# Squares built from the electrons' equations of motion: one B–N σ bond and one C–C π bond of the molecule BN(S)C#C with its N–C4–C5 angle at 85°

The molecule C₂H₄BNS (SMILES BN(S)C#C, with its heavy atoms numbered from the left), with its N–C4–C5 angle set to 85°. Bond lengths in Å: B–N 1.40; C4–C5 1.20. We keep 4 electrons in 4 atom-centred combinations of RHF/6-31G orbitals, and freeze the other 40. They are 1 = sp(B→N), 2 = sp(N→B), 3 = p(C4), 4 = p(C5). Only the Coulomb integrals (pp|qq) are kept, and the mean field of the others is included in h.

H = Σ h_pq E_pq + ½ Σ (pq|rs) (E_pq E_rs − δ_qr E_ps), where E_pq = a†_p↑ a_q↑ + a†_p↓ a_q↓. It is defined by these rounded integrals, in units of 10 millihartree, with h_pq = h_qp and (pq|rs) = (qp|rs) = (rs|pq). Any others are zero.
h11 = −111, h22 = −196, h33 = −118, h44 = −133, h12 = −51, h23 = 3, h34 = −18
(11|11) = 59, (11|22) = 50, (11|33) = 24, (11|44) = 19, (22|22) = 98, (22|33) = 33, (22|44) = 25, (33|33) = 63, (33|44) = 35, (44|44) = 61

Proved bounds are rounded outwards, and the gaps between them come from the printed numbers. Means, estimates and other approximate numbers below are rounded one at a time, so a list of them can miss its exact total in the last digit, and one that shows as zero may just be small. The bounds and gains that are used to compare choices come from unrounded coefficients, so a proof with rounded ones can differ from them. Choices that are combined are tuned again together, so their gains do not simply add.

The aim is to bound the lowest energy E of 4 electrons from below, with one pair of squares for each spin orbital. Write a1 = a_1↑, s1↓ = 2 a†_1↓ a_1↓ − 1, z1 = E_11 − 1, T12 = E_12 + E_21 and |A|² = A†A. In these terms,
H = −372 + 11.5 z1 − 39 z2 + 5.5 z3 − 23.5 z4 − 51 T12 + 3 T23 − 18 T34 + 29.5 z1² + 49 z2² + 31.5 z3² + 30.5 z4² + 50 z1 z2 + 24 z1 z3 + 19 z1 z4 + 33 z2 z3 + 25 z2 z4 + 35 z3 z4

## A trial state

For an upper bound use a Gutzwiller state ψ. Start from the determinant with these molecular orbitals, given as unnormalized combinations of orbitals 1 to 4:
two electrons in each of (32, 50, −1, 0) and (1, 0, 24, 50)
Expand it in occupations of the original orbitals, and multiply each term by g_p for every doubly occupied p, with g = (0.9, 0.85, 0.85, 0.6).
Summing exactly over its determinants gives, after rounding,
⟨z⟩ ≈ (−0.35, 0.35, −0.37, 0.37), with the variances (0.39, 0.39, 0.32, 0.32)
⟨T12⟩ ≈ 1.86, ⟨T23⟩ ≈ −0.06, ⟨T34⟩ ≈ 1.78
and E ≤ −500.74.

## The squares

The commutator [a_p, H] is a sum of hops h_pq a_q, plus a_p times the potential of the other electrons. Take an operator of that form, with adjustable coefficients:
B_p = (φ_p + Δ_p s_p↓) a_p + Σ f_pq a_q, with φ_p = v_p + Σ Λ_pq z_q, and both sums over q ≠ p.
If B_p were exactly [a_p, H − μN], and removing an electron from p and adding one to it each cost a sharp energy w, measured from the chemical potential μ, then w a_p + B_p and w a_p† − B_p† would both annihilate the ground state. Scaling w and B_p together only changes the weight of their squares, so our w needn't be that energy. So let G_p be (|w a_p + B_p|² + |w a_p† − B_p†|²)/4w, plus the same with the spins exchanged. Its terms with six fermion operators cancel, and expanding gives
G_p = w/2 + ½ Σ f_pq (1 − Λ_pq/2w) T_pq + Δ_p (2 z_p² − 1) + (1 + Δ_p/w) φ_p z_p + (Σ f_pq² + Δ_p² + φ_p²)/2w ≥ 0.
We allow an f_pq only where h_pq isn't zero. Then f_pq + f_qp ≈ 2 h_pq would pay for a whole hop, though it is usually best to pay for only part. Each Δ_p takes 2 Δ_p z_p² out of the repulsion, and the constant is least when w² ≈ Σ f_pq² + Δ_p² + v_p². Whatever hopping is left over can still be bounded by filling levels, and whatever repulsion is left over can be dropped, so long as it stays positive.

## Using only each orbital's own repulsion

Begin with every Λ = 0. For charges that add up to zero, the repulsion is at least about 13.0 Σ z², so equal Δ could be at most about 6.5. Tuning all the coefficients numerically, and keeping the best of five attempts after rounding, gives
w1 = 45.6, B1 = (18.9 + 5.5 s1↓) a1 − 42.1 a2
w2 = 64.9, B2 = (−26.4 + 7.9 s2↓) a2 − 59.9 a1 + 4.4 a3
w3 = 23.1, B3 = (12.2 + 7 s3↓) a3 + 1.6 a2 − 20.1 a4
w4 = 18.3, B4 = (−9.8 + 5.5 s4↓) a4 − 15.9 a3

Expanded and rounded, without the terms that round to zero, these give
G1 ≈ 41 + 21.2 z1 − 21.1 T12 + 11 z1²
G2 ≈ 58.2 − 29.6 z2 − 30 T12 + 2.2 T23 + 15.8 z2²
G3 ≈ 17.6 + 15.9 z3 + 0.8 T23 − 10.1 T34 + 14 z3²
G4 ≈ 14 − 12.7 z4 − 8 T34 + 11 z4²

What the unrounded G leave is
H − Σ G ≈ −502.8 − 9.7 z1 − 9.4 z2 − 10.4 z3 − 10.8 z4 + 18.5 z1² + 33.2 z2² + 17.5 z3² + 19.5 z4² + 50 z1 z2 + 24 z1 z3 + 19 z1 z4 + 33 z2 z3 + 25 z2 z4 + 35 z3 z4
Exact elimination shows that its quadratic part W(z), before rounding, is nonnegative for charges that add up to zero, so we can drop the square W(z − m), with the tuned centre m = (0, −0.02, −0.04, 0.06), which has the same sum as z. With the unrounded coefficients, that leaves a constant of at least −461.14 and a matrix of terms in the E_pq whose eigenvalues, rounded down, are −10.54, −10.5, −10.36 and −10.32. Filling the lowest gives E ≥ −461.14 − 2·10.54 − 2·10.5 = −503.22.

The lower bound is at most 2.48 below the upper bound. Evaluating each nonnegative part in ψ shows where that slack lies.

| part | slack |
| --- | --- |
| G1 | 0.09 |
| G2 | 0.12 |
| G3 | 0.26 |
| G4 | 0.21 |
| the dropped square W(z − m) | 1.41 |
| the one-electron part, above its minimum | 0.38 |
| rounding of the total and of the rows above | 0.01 |

## Adding the other orbitals' charges

The Δ are limited by the patterns of charges on which W nearly vanishes, and it is smallest on about (−1.0, 1.0, −1.0, 1.0). These squares make each charge fluctuate, but say nothing about how different charges are correlated, so the bound acts as if they fluctuated together in the cheapest way. A term Λ_pq lets G_p limit the covariance of z_p and z_q, so it should help most where the covariance that the bound assumes is furthest from that in ψ. The table has every pair. The last column is the gain from allowing that pair's two Λ (computed, allowing several squares for each orbital, and not proved).

| pair | covariance that the bound assumes | in ψ | gain |
| --- | --- | --- | --- |
| 1–2 | −0.38 | −0.39 | 0.03 |
| 1–3 | 0.33 | 0.00 | 0.95 |
| 1–4 | −0.33 | 0.00 | 0.97 |
| 2–3 | −0.33 | 0.00 | 0.95 |
| 2–4 | 0.33 | 0.00 | 0.97 |
| 3–4 | −0.29 | −0.32 | 0.02 |

A pair can help with others though not alone, so we start from all those in the table, and leave out each in turn, smallest gain first, if 90% of their combined gain remains. With several squares still allowed, all the pairs in the table would together gain about 1.01, and 2–4 alone gives 0.97 of that. With nothing rounded and no margin left for rounding, the whole table would raise the bound from about −502.51 to −501.51 (computed, not proved). Tuning again as before, with just one G for each orbital, gives
w1 = 38.9, B1 = (16.3 + 4.5 s1↓) a1 − 35.8 a2
w2 = 71.9, B2 = (−28.8 + 9.6 s2↓ − 2 z4) a2 − 66.2 a1 + 4.8 a3
w3 = 17.5, B3 = (9.4 + 5.7 s3↓) a3 + 1.2 a2 − 15.1 a4
w4 = 24.3, B4 = (−13.2 + 7.7 s4↓ − 0.6 z2) a4 − 20.9 a3

Expanded and rounded, without the terms that round to zero, these give
G1 ≈ 35.1 + 18.2 z1 − 17.9 T12 + 9 z1²
G2 ≈ 63.4 − 32.6 z2 + 0.8 z4 − 33.1 T12 + 2.4 T23 + 19.2 z2² − 2.3 z2 z4
G3 ≈ 13.1 + 12.5 z3 + 0.6 T23 − 7.6 T34 + 11.4 z3²
G4 ≈ 18.2 + 0.3 z2 − 17.4 z4 − 10.5 T34 + 15.4 z4² − 0.8 z2 z4

What the unrounded G leave is
H − Σ G ≈ −501.8 − 6.7 z1 − 6.7 z2 − 7 z3 − 6.9 z4 + 20.5 z1² + 29.8 z2² + 20.1 z3² + 15.1 z4² + 50 z1 z2 + 24 z1 z3 + 19 z1 z4 + 33 z2 z3 + 28.1 z2 z4 + 35 z3 z4
Exact elimination shows that its quadratic part W(z), before rounding, is nonnegative for charges that add up to zero, so we can drop the square W(z − m), with the tuned centre m = (−0.01, 0, 0.13, −0.12), which has the same sum as z. With the unrounded coefficients, that leaves a constant of at least −476.94 and a matrix of terms in the E_pq whose eigenvalues, rounded down, are −6.26, −6.26, −6.18 and −6.18. Filling the lowest gives E ≥ −476.94 − 2·6.26 − 2·6.26 = −501.98.

The lower bound is at most 1.24 below the upper bound. Evaluating each nonnegative part in ψ shows where that slack lies.

| part | slack |
| --- | --- |
| G1 | 0.08 |
| G2 | 0.15 |
| G3 | 0.22 |
| G4 | 0.32 |
| the dropped square W(z − m) | 0.28 |
| the one-electron part, above its minimum | 0.18 |
| rounding of the total and of the rows above | 0.01 |

## Result

So −501.98 ≤ E ≤ −500.74 is proved for this Hamiltonian. The window is 1.24 wide (about 12 millihartree). Diagonalizing in floating point gives E ≈ −500.81, which isn't part of the proof.

# The same method for two Ge–H σ bonds of digermane with its Ge2–H6, Ge2–H7 and Ge2–H8 bonds stretched to 2.45 Å

Digermane (Ge₂H₆, SMILES [GeH3][GeH3], with its heavy atoms numbered from the left), with its Ge2–H6, Ge2–H7 and Ge2–H8 bonds stretched from 1.50 to 2.45 Å. We keep 4 electrons in 4 atom-centred combinations of RHF/def2-SVP orbitals, and freeze the other 66. They are 1 = p(Ge2→H6), 2 = s(H6), 3 = p(Ge2→H7), 4 = s(H7). Only the Coulomb integrals (pp|qq) are kept, and the mean field of the others is included in h.

H = Σ h_pq E_pq + ½ Σ (pq|rs) (E_pq E_rs − δ_qr E_ps), where E_pq = a†_p↑ a_q↑ + a†_p↓ a_q↓. It is defined by these rounded integrals, in units of 10 millihartree, with h_pq = h_qp and (pq|rs) = (qp|rs) = (rs|pq). Any others are zero.
h11 = −108, h22 = −107, h33 = −108, h44 = −107, h12 = −10, h13 = −3, h34 = −10
(11|11) = 38, (11|22) = 26, (11|33) = 32, (11|44) = 20, (22|22) = 61, (22|33) = 20, (22|44) = 14, (33|33) = 38, (33|44) = 26, (44|44) = 61

The aim is to bound the lowest energy E of 4 electrons from below, with one pair of squares for each spin orbital. Write a1 = a_1↑, s1↓ = 2 a†_1↓ a_1↓ − 1, z1 = E_11 − 1, T12 = E_12 + E_21 and |A|² = A†A. In these terms,
H = −292 − 11 z1 − 16.5 z2 − 11 z3 − 16.5 z4 − 10 T12 − 3 T13 − 10 T34 + 19 z1² + 30.5 z2² + 19 z3² + 30.5 z4² + 26 z1 z2 + 32 z1 z3 + 20 z1 z4 + 20 z2 z3 + 14 z2 z4 + 26 z3 z4

## A trial state

For an upper bound use a Gutzwiller state ψ. Start from the determinant with these molecular orbitals, given as unnormalized combinations of orbitals 1 to 4:
two electrons in each of (10, 20, 1, −1) and (1, −1, 10, 20)
Expand it in occupations of the original orbitals, and multiply each term by g_p for every doubly occupied p, with g = (1, 0.35, 1, 0.35).
Summing exactly over its determinants gives, after rounding,
⟨z⟩ ≈ (−0.09, 0.09, −0.09, 0.09), with the variances (0.27, 0.26, 0.27, 0.26)
⟨T12⟩ ≈ 1.73, ⟨T13⟩ ≈ 0.30, ⟨T34⟩ ≈ 1.73
and E ≤ −315.64.

## Using only each orbital's own repulsion

Begin with every Λ = 0. For charges that add up to zero, the repulsion is at least about 2.6 Σ z², so equal Δ could be at most about 1.3. Tuning all the coefficients numerically, and keeping the best of five attempts after rounding, gives
w1 = 5.7, B1 = (0.5 + 0.4 s1↓) a1 − 4.8 a2 − 3 a3
w2 = 18, B2 = (−2.5 + 9.6 s2↓) a2 − 15.2 a1
w3 = 5.7, B3 = (0.5 + 0.4 s3↓) a3 − 3 a1 − 4.8 a4
w4 = 18, B4 = (−2.5 + 9.6 s4↓) a4 − 15.2 a3

Expanded and rounded, without the terms that round to zero, these give
G1 ≈ 5.3 + 0.5 z1 − 2.4 T12 − 1.5 T13 + 0.8 z1²
G2 ≈ 8.6 − 3.8 z2 − 7.6 T12 + 19.2 z2²
G3 ≈ 5.3 + 0.5 z3 − 1.5 T13 − 2.4 T34 + 0.8 z3²
G4 ≈ 8.6 − 3.8 z4 − 7.6 T34 + 19.2 z4²

What the unrounded G leave is
H − Σ G ≈ −319.7 − 11.5 z1 − 12.7 z2 − 11.5 z3 − 12.7 z4 + 18.2 z1² + 11.3 z2² + 18.2 z3² + 11.3 z4² + 26 z1 z2 + 32 z1 z3 + 20 z1 z4 + 20 z2 z3 + 14 z2 z4 + 26 z3 z4
Exact elimination shows that its quadratic part W(z), before rounding, is nonnegative for charges that add up to zero, so we can drop the square W(z − m), with the tuned centre m = (−0.09, 0.09, −0.09, 0.09), which has the same sum as z. With the unrounded coefficients, that leaves a constant of at least −265.68 and a matrix of terms in the E_pq whose eigenvalues, rounded down, are −13.56, −13.56, −13.52 and −13.52. Filling the lowest gives E ≥ −265.68 − 2·13.56 − 2·13.56 = −319.92.

The lower bound is at most 4.28 below the upper bound.

| part | slack |
| --- | --- |
| G1 | 0.87 |
| G2 | 0.24 |
| G3 | 0.87 |
| G4 | 0.24 |
| the dropped square W(z − m) | 1.93 |
| the one-electron part, above its minimum | 0.13 |

## Adding the other orbitals' charges

The Δ are limited by the patterns of charges on which W nearly vanishes, and it is smallest on about (1.0, −0.7, −1.0, 0.7). The table has every pair. The last column is the gain from allowing that pair's two Λ (computed, allowing several squares for each orbital, and not proved).

| pair | covariance that the bound assumes | in ψ | gain |
| --- | --- | --- | --- |
| 1–2 | −0.33 | −0.26 | 0.96 |
| 1–3 | −0.46 | −0.01 | 1.67 |
| 1–4 | 0.33 | 0.00 | 1.73 |
| 2–3 | 0.33 | 0.00 | 1.73 |
| 2–4 | −0.23 | 0.00 | 1.41 |
| 3–4 | −0.33 | −0.26 | 0.96 |

A pair can help with others though not alone, so we start from all those in the table, and leave out each in turn, smallest gain first, if 90% of their combined gain remains. With several squares still allowed, all the pairs in the table would together gain about 2.80, and 1–3, 1–4 and 2–3 alone give 2.80 of that. With nothing rounded and no margin left for rounding, the whole table would raise the bound from about −319.69 to −316.90 (computed, not proved). Tuning again as before, with just one G for each orbital, gives
w1 = 23, B1 = (3.2 + 10.9 s1↓ + 27.1 z3 + 25.1 z4) a1 − 18.2 a2 − 5.5 a3
w2 = 1, B2 = (−0.2 + 0.6 s2↓ − 0.2 z3) a2 − 0.8 a1
w3 = 23, B3 = (3.2 + 10.9 s3↓ + 27.1 z1 + 25.1 z2) a3 − 5.5 a1 − 18.2 a4
w4 = 1, B4 = (−0.2 + 0.6 s4↓ − 0.2 z1) a4 − 0.8 a3

Expanded and rounded, without the terms that round to zero, these give
G1 ≈ 11.3 + 4.7 z1 + 3.8 z3 + 3.5 z4 − 9.1 T12 − 1.1 T13 + 21.8 z1² + 16 z3² + 13.7 z4² + 39.9 z1 z3 + 37 z1 z4 + 29.6 z3 z4
G2 ≈ 0.4 − 0.3 z2 − 0.4 T12 + 1.2 z2² − 0.3 z2 z3
G3 ≈ 11.3 + 3.8 z1 + 3.5 z2 + 4.7 z3 − 1.1 T13 − 9.1 T34 + 16 z1² + 13.7 z2² + 21.8 z3² + 29.6 z1 z2 + 39.9 z1 z3 + 37 z2 z3
G4 ≈ 0.4 − 0.3 z4 − 0.4 T34 + 1.2 z4² − 0.3 z1 z4

What the unrounded G leave is
H − Σ G ≈ −315.4 − 19.5 z1 − 19.7 z2 − 19.5 z3 − 19.7 z4 − 0.5 T12 − 0.7 T13 − 0.5 T34 − 18.8 z1² + 15.6 z2² − 18.8 z3² + 15.6 z4² − 3.6 z1 z2 − 47.9 z1 z3 − 16.7 z1 z4 − 16.7 z2 z3 + 14 z2 z4 − 3.6 z3 z4
Exact elimination shows that its quadratic part W(z), before rounding, is nonnegative for charges that add up to zero, so we can drop the square W(z − m), with the tuned centre m = (−0.07, 0.07, −0.07, 0.07), which has the same sum as z. With the unrounded coefficients, that leaves a constant of at least −255.27 and a matrix of terms in the E_pq whose eigenvalues, rounded down, are −15.99, −15.32, −14.82 and −14. Filling the lowest gives E ≥ −255.27 − 2·15.99 − 2·15.32 = −317.89.

The lower bound is at most 2.25 below the upper bound.

| part | slack |
| --- | --- |
| G1 | 0.59 |
| G2 | 0.03 |
| G3 | 0.59 |
| G4 | 0.03 |
| the dropped square W(z − m) | 0.47 |
| the one-electron part, above its minimum | 0.55 |
| rounding of the total and of the rows above | −0.01 |

## Result

So −317.89 ≤ E ≤ −315.64 is proved for this Hamiltonian. The window is 2.25 wide (about 23 millihartree). Diagonalizing in floating point gives E ≈ −315.73, which isn't part of the proof.

# The same method for one C–C π bond and one C–N σ bond of the molecule C=C=C(C)N with its C3–N bond stretched to 1.80 Å

The molecule C₄H₇N (SMILES C=C=C(C)N, with its heavy atoms numbered from the left), with its C3–N bond stretched from 1.41 to 1.80 Å. Bond lengths in Å: C1–C2 1.30. We keep 4 electrons in 4 atom-centred combinations of RHF/6-31G orbitals, and freeze the other 34. They are 1 = p(C1), 2 = p(C2), 3 = sp(C3→N), 4 = sp(N→C3). Only the Coulomb integrals (pp|qq) are kept, and the mean field of the others is included in h.

H = Σ h_pq E_pq + ½ Σ (pq|rs) (E_pq E_rs − δ_qr E_ps), where E_pq = a†_p↑ a_q↑ + a†_p↓ a_q↓. It is defined by these rounded integrals, in units of 10 millihartree, with h_pq = h_qp and (pq|rs) = (qp|rs) = (rs|pq). Any others are zero.
h11 = −104, h22 = −120, h33 = −135, h44 = −135, h12 = −17, h13 = 3, h23 = −14, h24 = 2, h34 = −25
(11|11) = 61, (11|22) = 34, (11|33) = 19, (11|44) = 14, (22|22) = 64, (22|33) = 32, (22|44) = 21, (33|33) = 74, (33|44) = 42, (44|44) = 80

The aim is to bound the lowest energy E of 4 electrons from below, with one pair of squares for each spin orbital. Write a1 = a_1↑, s1↓ = 2 a†_1↓ a_1↓ − 1, z1 = E_11 − 1, T12 = E_12 + E_21 and |A|² = A†A. In these terms,
H = −332 − 6.5 z1 − z2 − 5 z3 − 18 z4 − 17 T12 + 3 T13 − 14 T23 + 2 T24 − 25 T34 + 30.5 z1² + 32 z2² + 37 z3² + 40 z4² + 34 z1 z2 + 19 z1 z3 + 14 z1 z4 + 32 z2 z3 + 21 z2 z4 + 42 z3 z4

## A trial state

For an upper bound use a Gutzwiller state ψ. Start from the determinant with these molecular orbitals, given as unnormalized combinations of orbitals 1 to 4:
two electrons in each of (20, 13, 2, −1) and (−2, 2, 13, 20)
Expand it in occupations of the original orbitals, and multiply each term by g_p for every doubly occupied p, with g = (0.45, 0.95, 0.95, 0.55).
Summing exactly over its determinants gives, after rounding,
⟨z⟩ ≈ (0.04, −0.04, −0.11, 0.11), with the variances (0.30, 0.32, 0.36, 0.34)
⟨T12⟩ ≈ 1.79, ⟨T13⟩ ≈ 0.00, ⟨T23⟩ ≈ 0.44, ⟨T24⟩ ≈ 0.06, ⟨T34⟩ ≈ 1.84
and E ≤ −393.91.

## Using only each orbital's own repulsion

Begin with every Λ = 0. For charges that add up to zero, the repulsion is at least about 12.7 Σ z², so equal Δ could be at most about 6.4. Tuning all the coefficients numerically, and keeping the best of five attempts after rounding, gives
w1 = 23.1, B1 = (−0.2 + 11.6 s1↓) a1 − 19.9 a2 − 0.5 a3
w2 = 6.5, B2 = (0.5 + 1.6 s2↓) a2 − 5.6 a1 − 2.8 a3 + 0.1 a4
w3 = 40.4, B3 = (3.5 + 9.4 s3↓) a3 − 0.9 a1 − 17.6 a2 − 35 a4
w4 = 11.2, B4 = (−2.1 + 5.5 s4↓) a4 + 0.1 a2 − 9.7 a3

Expanded and rounded, without the terms that round to zero, these give
G1 ≈ 11.4 − 0.3 z1 − 10 T12 − 0.3 T13 + 23.2 z1²
G2 ≈ 4.9 + 0.6 z2 − 2.8 T12 − 1.4 T23 + 0.1 T24 + 3.2 z2²
G3 ≈ 31 + 4.3 z3 − 0.5 T13 − 8.8 T23 − 17.5 T34 + 18.8 z3²
G4 ≈ 5.8 − 3.1 z4 + 0.1 T24 − 4.9 T34 + 11 z4²

What the unrounded G leave is
H − Σ G ≈ −385.2 − 6.2 z1 − 1.6 z2 − 9.3 z3 − 14.9 z4 − 4.3 T12 + 3.7 T13 − 3.8 T23 + 1.9 T24 − 2.7 T34 + 7.3 z1² + 28.8 z2² + 18.2 z3² + 29 z4² + 34 z1 z2 + 19 z1 z3 + 14 z1 z4 + 32 z2 z3 + 21 z2 z4 + 42 z3 z4
Exact elimination shows that its quadratic part W(z), before rounding, is nonnegative for charges that add up to zero, so we can drop the square W(z − m), with the tuned centre m = (−0.18, 0.03, 0.07, 0.08), which has the same sum as z. With the unrounded coefficients, that leaves a constant of at least −362.99 and a matrix of terms in the E_pq whose eigenvalues, rounded down, are −11.44, −7.7, −7.59 and 4.22. Filling the lowest gives E ≥ −362.99 − 2·11.44 − 2·7.7 = −401.27.

The lower bound is at most 7.36 below the upper bound.

| part | slack |
| --- | --- |
| G1 | 0.67 |
| G2 | 0.26 |
| G3 | 1.36 |
| G4 | 0.48 |
| the dropped square W(z − m) | 3.28 |
| the one-electron part, above its minimum | 1.30 |
| rounding of the total and of the rows above | 0.01 |

## Adding the other orbitals' charges

The Δ are limited by the patterns of charges on which W nearly vanishes, and it is smallest on about (1.0, −0.9, 0.3, −0.4). The table has every pair. The last column is the gain from allowing that pair's two Λ (computed, allowing several squares for each orbital, and not proved).

| pair | covariance that the bound assumes | in ψ | gain |
| --- | --- | --- | --- |
| 1–2 | −0.30 | −0.29 | 1.03 |
| 1–3 | 0.31 | 0.00 | 1.82 |
| 1–4 | −0.25 | −0.01 | 1.52 |
| 2–3 | −0.38 | −0.03 | 1.83 |
| 2–4 | 0.31 | −0.01 | 1.86 |
| 3–4 | −0.31 | −0.33 | 1.21 |

A pair can help with others though not alone, so we start from all those in the table, and leave out each in turn, smallest gain first, if 90% of their combined gain remains. With several squares still allowed, all the pairs in the table would together gain about 3.15, and 1–3 and 2–3 alone give 2.92 of that. With nothing rounded and no margin left for rounding, the whole table would raise the bound from about −401.06 to −397.91 (computed, not proved). Tuning again as before, with just one G for each orbital, gives
w1 = 9.9, B1 = (5.5 s1↓ − 1.2 z3) a1 − 8.3 a2 − 0.1 a3
w2 = 24.6, B2 = (2.3 + 8 s2↓ + 1.8 z3) a2 − 20.5 a1 − 10.5 a3 + 0.5 a4
w3 = 49.2, B3 = (6.5 + 16.7 s3↓ + 27 z1 + 29.2 z2) a3 − 0.2 a1 − 15.3 a2 − 42.1 a4
w4 = 1, B4 = (−0.2 + 0.5 s4↓) a4 − 0.9 a3

Expanded and rounded, without the terms that round to zero, these give
G1 ≈ 4.5 − 4.2 T12 − 0.1 T13 + 11 z1² + 0.1 z3² − 1.9 z1 z3
G2 ≈ 16.5 + 3 z2 + 0.2 z3 − 10.3 T12 − 5.1 T23 + 0.3 T24 + 16 z2² + 0.1 z3² + 2.4 z2 z3
G3 ≈ 31.6 + 3.6 z1 + 3.9 z2 + 8.7 z3 − 0.1 T13 − 5.4 T23 − 21.1 T34 + 7.4 z1² + 8.7 z2² + 33.4 z3² + 16 z1 z2 + 36.2 z1 z3 + 39.1 z2 z3
G4 ≈ 0.6 − 0.3 z4 − 0.5 T34 + z4²

What the unrounded G leave is
H − Σ G ≈ −385.1 − 10.1 z1 − 7.9 z2 − 13.9 z3 − 17.7 z4 − 2.6 T12 + 3.1 T13 − 3.6 T23 + 1.8 T24 − 3.5 T34 + 12.1 z1² + 7.3 z2² + 3.5 z3² + 39 z4² + 18 z1 z2 − 15.3 z1 z3 + 14 z1 z4 − 9.5 z2 z3 + 21 z2 z4 + 42 z3 z4
Exact elimination shows that its quadratic part W(z), before rounding, is nonnegative for charges that add up to zero, so we can drop the square W(z − m), with the tuned centre m = (0.05, −0.13, −0.09, 0.17), which has the same sum as z. With the unrounded coefficients, that leaves a constant of at least −356.16 and a matrix of terms in the E_pq whose eigenvalues, rounded down, are −13.04, −8.59, −8.51 and 1.05. Filling the lowest gives E ≥ −356.16 − 2·13.04 − 2·8.59 = −399.42.

The lower bound is at most 5.51 below the upper bound.

| part | slack |
| --- | --- |
| G1 | 0.41 |
| G2 | 0.92 |
| G3 | 0.95 |
| G4 | 0.04 |
| the dropped square W(z − m) | 1.99 |
| the one-electron part, above its minimum | 1.18 |
| rounding of the total and of the rows above | 0.02 |

## Result

So −399.42 ≤ E ≤ −393.91 is proved for this Hamiltonian. The window is 5.51 wide (about 55 millihartree). Diagonalizing in floating point gives E ≈ −394.10, which isn't part of the proof.